Magnetization steps of spins 1 on a 12-site fragment of the face-centred cubic lattice

All 12 sites have spin s = 1. H = Σ J Sᵢ·Sⱼ over 23 bonds:
J = 1 on the path 2–3–…–6, the path 7–8–…–11, 1–3, 2–7, 2–8, 3–7, 3–8, 3–9, 4–8, 4–9, 4–10, 5–9, 5–10, 5–11, 6–10, 6–11, 10–12
Bound the lowest energy E(S) of each total spin. With M the total Sᶻ, which M are provably the ground state's in H − hM?

Bounds on E(S) are rounded outwards (lower ones down, upper ones up), and the largest ε is rounded up. Gaps, steps and percentages come from the printed numbers.

The polarized state has E(12) = 23×1 = 23. A magnon Σ uᵢS⁻ᵢ lowers this by ε if εuᵢ = Σⱼ J sⱼ(uᵢ − uⱼ). Here Σⱼ J sⱼ is 1 on {1,12}, 3 on {2,6,7,11}, 6 on {3,10} and 5 on {4,5,8,9}, which leads to ε(ε − 4)²(ε − 6)(ε² − 6ε + 3)(ε² − 8ε + 8)(ε⁴ − 18ε³ + 107ε² − 232ε + 144) = 0. The largest ε is the top root of ε⁴ − 18ε³ + 107ε² − 232ε + 144, just under 7.7161. With each spin split into 2s spins 1/2, magnons are bosons whose hard cores and SᶻSᶻ repulsion (J > 0) only raise the energy, so E(12 − k) ≥ 23 − 7.7161k, and ε is the saturation field.

For S = 4, split H − 1.4M into solvable pieces, whose minima add up to a lower bound. S(A) sums the spins on the sites A, and a ⊗ b → c gives the sizes of two spins and of their sum. M′ is a piece's own M:
  0.4 S₁·S₃ − 0.4M′ is least at 1 ⊗ 1 → 0: 0.4×(−2) − 0.4×0 = −0.8; likewise S₁₀·S₁₂
  0.4 S₂·S₇ − 0.8M′ is least at 1 ⊗ 1 → 1: 0.4×(−1) − 0.8×1 = −1.2; likewise S₆·S₁₁
  0.2 S₃·S(1,4,9) is least at 1 ⊗ 3 → 2: 0.2×(−4) = −0.8; likewise S₁₀·S(4,9,12)
  0.4 S₃·S(1,2,4,7,9) is least at 1 ⊗ 5 → 4: 0.4×(−6) = −2.4; likewise S₁₀·S(4,6,9,11,12)
  0.4 S₅·S(4,6,9,11) is least at 1 ⊗ 4 → 3: 0.4×(−5) = −2; likewise S₈·S(2,4,7,9)
  0.05 S(4,5,9)² − 0.2M′ is least at spin 1: 0.05×2 − 0.2×1 = −0.1; likewise S(4,8,9)²
  0.3 S(2,3,7,8)² − 0.6M′ is least at spin 0: 0.3×0 − 0.6×0 = 0; likewise S(5,6,10,11)²
  0.2 S(3,4,8,9)² − 0.4M′ is least at spin 0: 0.2×0 − 0.4×0 = 0; likewise S(4,5,9,10)²
  0.1 S(4,9)·S(5,8) − 0.2M′ is least at 2 ⊗ 2 → 1: 0.1×(−5) − 0.2×1 = −0.7
Bonds in several pieces get their full J: 2×0.4 + 0.2 = 1 on 1–3, 3–4; 0.6 + 0.4 = 1 on 2–3, 2–7, 2–8, 3–8; 2×0.4 + 2×0.1 = 1 on 4–5, 4–9 (and bonds equivalent by symmetry). The pieces' fields total 0.4 on 1, 12; 0.8 + 0.6 = 1.4 on 2, 6, 7, 11; 0.6 + 2×0.4 = 1.4 on 3, 10; 2×0.4 + 3×0.2 = 1.4 on 4, 9; 0.6 + 0.4 + 2×0.2 = 1.4 on 5, 8. The field missing on single spins costs at most 2×1×1 = 2. Subtract the squares' s(s+1) terms, 8.6. The sum is −2×0.8 − 2×1.2 − 2×0.8 − 2×2.4 − 2×2 − 2×0.1 − 0.7 − 2 − 8.6 = −25.9, so at M = S, E(S) ≥ −25.9 + 1.4S.

A moment bound minimizes ⟨H⟩ requiring only ⟨O†O⟩ ≥ 0 for spin polynomials O of a given degree (at degree 3, scalars and vectors on connected sites), and that S² acts as S(S+1) in the moments used. From degree 2 it also uses two facts about a sector's lowest state: ⟨[H, Sᵢ·Sⱼ×Sₖ]⟩ = 0, and ⟨[O, [H, O]]⟩ ≥ 0 for O = Σ c Sᵢ·Sⱼ. At S = 4 the sizes are 22 (<0.1 s), 486 (0.6 s) and 2063 (6 s) moments. Certified bounds on E(S), with the pieces retuned for each S:
S | multiplets | magnons ≥ | pieces ≥ | degree 1 ≥ | degree 2 ≥ | degree 3 ≥ | trial ≤
11 | 11 | 15.283 | 15.000 | −1.222 | 15.181 | 15.283 | 15.284
10 | 66 | 7.567 | 7.200 | −7.253 | 8.224 | 8.377 | 8.384
9 | 274 | −0.149 | 1.000 | −12.476 | 2.072 | 2.253 | 2.269
8 | 869 | −7.865 | −5.000 | −16.952 | −3.314 | −3.206 | −3.196
7 | 2211 | −15.581 | −10.352 | −20.737 | −7.770 | −7.593 | −7.566
6 | 4642 | −23.297 | −14.886 | −23.876 | −11.436 | −11.270 | −11.239
5 | 8162 | −31.013 | −18.040 | −25.992 | −14.400 | −14.250 | −14.221
4 | 12,078 | −38.729 | −20.250 | −25.650 | −16.680 | −16.643 | −16.639
3 | 14,938 | −46.445 | −21.167 | −24.819 | −16.904 | −16.668 | −16.569
2 | 15,026 | −54.161 | −21.600 | −23.804 | −16.607 | −16.530 | −16.520
1 | 11,298 | −61.878 | −22.000 | −22.680 | −16.072 | −15.934 | −15.899
0 | 4213 | −69.594 | −22.000 | −20.961 | −15.451 | −15.212 | −15.179

Relative to the spectrum's width, about 23 + 16.639 = 39.639, the worst gaps to the trial energies are 137% for magnons (at S = 0), 17% for pieces (at S = 0), 42% for degree 1 (at S = 11), 0.85% for degree 2 (at S = 3) and 0.25% for degree 3 (at S = 3).

M = S is lowest wherever its trial energy − hS is below the lower bound − hS′ of every other spin S′. That proves these steps below saturation:
  M = 4 between h = −16.639 + 16.668 = 0.029 and −14.25 + 16.639 = 2.389
  M = 5 between h = −14.221 + 16.643 = 2.422 and −11.27 + 14.221 = 2.951
  M = 6 between h = −11.239 + 14.25 = 3.011 and −7.593 + 11.239 = 3.646
  M = 7 between h = −7.566 + 11.27 = 3.704 and −3.206 + 7.566 = 4.36
  M = 8 between h = −3.196 + 7.593 = 4.397 and 2.253 + 3.196 = 5.449
  M = 9 between h = 2.269 + 3.206 = 5.475 and 8.377 − 2.269 = 6.108
  M = 10 between h = 8.384 − 2.253 = 6.131 and 15.283 − 8.384 = 6.899
  M = 11 between h = 15.284 − 8.377 = 6.907 and 23 − 15.284 = 7.716
The widest of these, at 1/3 of the full M, spans 31% of the saturation field. With the upper and lower bounds swapped, the same test shows that S = 0, 1 and 2 are never lowest at any h ≥ 0. The table leaves M = 3 undecided.